Barta's bound for the Heisenberg model on a 16-site fragment of the body-centred cubic lattice

For 16 spins 1/2, H = Σ Sᵢ·Sⱼ over 30 bonds: 1–3, 1–5, 1–6, 2–3, 2–4, 2–6, 3–7, 3–9, 3–10, 4–7, 4–10, 4–11, 5–8, 5–9, 5–12, 6–9, 6–10, 6–12, 7–13, 7–14, 8–15, 9–13, 9–15, 9–16, 10–13, 10–14, 10–16, 11–14, 12–15, 12–16. Bound the lowest energy E with total Sᶻ = 0, and the step from E to the lowest energy with Sᶻ = 1.

Bounds are rounded outwards (lower ones down, upper ones up) unless marked “about”. Errors and the step's range come from the printed bounds.

Rotating the sublattice {1,2,7…12} by π about z (Marshall) makes every exchange element −1/2, so E ≥ min Hψ/ψ for any ψ > 0 on the 12,870 configurations with 8 spins down. By Lieb–Mattis the ground state has spin (8 − 8)/2 = 0, so E is its energy. If a counts antiparallel bonds, ψ = 1 has Hψ/ψ = 7.5 − a. As a is at most 30 and averages 30×2×8×8/(16×15) = 16, −22.5 ≤ E ≤ −8.500.

Take ψ = tᵃ with t = 1.22. Exchanging an antiparallel bond's spins adds −½t^(the change in a) to the diagonal energy. The worst configuration at 11 of the 22 values of a:
a | configurations | down spins of the worst | Hψ/ψ
30 | 2 | {1,2,7…12} | −7.5 − ½(2t⁻³ + 2t⁻⁴ + 6t⁻⁵ + 6t⁻⁶ + 8t⁻⁷ + 2t⁻⁸ + 4t⁻⁹) ≥ −12.055
26 | 4 | {1,2,4,7,8,9,10,12} | −5.5 − ½(t⁴ + t⁻¹ + 3t⁻³ + 3t⁻⁴ + 6t⁻⁵ + 3t⁻⁶ + 6t⁻⁷ + t⁻⁸ + 2t⁻⁹) ≥ −11.101
24 | 48 | {1,2,4,8,9,12,13,14} | −4.5 − ½(t + 2 + 2t⁻¹ + 4t⁻² + 6t⁻³ + 2t⁻⁴ + 5t⁻⁵ + 2t⁻⁶) ≥ −11.606
22 | 122 | {3,6…12} | −3.5 − ½(4t² + 6t⁻² + 12t⁻³) ≥ −11.797
20 | 444 | {3,4,5,6,9,10,14,15} | −2.5 − ½(4t³ + 6t⁻¹ + 8t⁻² + 2t⁻³) ≥ −11.829
18 | 1298 | {1,4,6,8,10,12,13,14} | −1.5 − ½(2t⁵ + 2t³ + 2t² + 8t⁻¹ + 4t⁻²) ≥ −12.130
16 | 2388 | {2,3,5,7,9,11,13,15} | −0.5 − ½(4t⁵ + 2t² + 2t + 2 + 4t⁻¹ + 2t⁻²) ≥ −11.926
14 | 1570 | {1,3,5,7,9,11,13,15} | 0.5 − ½(4t⁵ + 2t⁴ + 2t² + 2t + 2 + 2t⁻¹) ≥ −11.649
12 | 512 | {1,3,5,7,8,9,13,14} | 1.5 − ½(2t⁶ + 2t⁴ + 4t³ + 4t) ≥ −10.085
10 | 66 | {1,3,5,7,8,9,13,15} | 2.5 − ½(4t⁵ + 4t⁴ + 2t³) ≥ −9.152
8 | 14 | {1,3,4,7,10,11,13,14} | 3.5 − ½(4t⁵ + 2t³ + 2t²) ≥ −5.210
The other values of a give at least −11.766, so E ≥ −12.130. Raising t worsens the row a = 18, and lowering it a = 30. Numerically, those values of a hold 8.9% and 15% of the true state's weight.

For comparison, H is the sum of the stars of 2, 3, 4 and 6 bonds around {1,2,7…12}, with the minima −(2 + 2)/4, −(3 + 2)/4, −(4 + 2)/4 and −(6 + 2)/4, so E ≥ −2×1 − 2×1.25 − 2×1.5 − 2×2 = −11.5.

The eigenvector certifies −10.62997 ≤ E ≤ −10.62996. Barta's and Rayleigh's bounds, each optimized, with parameters counted after symmetry and errors relative to that upper end:
  tᵃ (1 parameter): −12.101 (14%) and −10.205 (4.0%)
  a factor per bond (15 parameters, 0.2 s): −11.515 (8.3%) and −10.411 (2.1%)
  + pairs at distance 2 (39 parameters, 0.9 s): −11.196 (5.3%) and −10.532 (0.92%)
  + all pairs (56 parameters, 2 s): −11.068 (4.1%) and −10.569 (0.57%)
Rayleigh's best t is about 1.281, and at its unrounded value Barta's bound is about −13.8.

With 7 spins down, such functions give [−10.702, −10.108]. So by them alone the singlet–triplet gap lies between −10.702 + 10.569 = −0.133 and −10.108 + 11.068 = 0.96, which doesn't even show its sign. That sector's eigenvector certifies [−10.15293, −10.15292], and the two eigenvectors narrow the difference to [0.47703, 0.47705].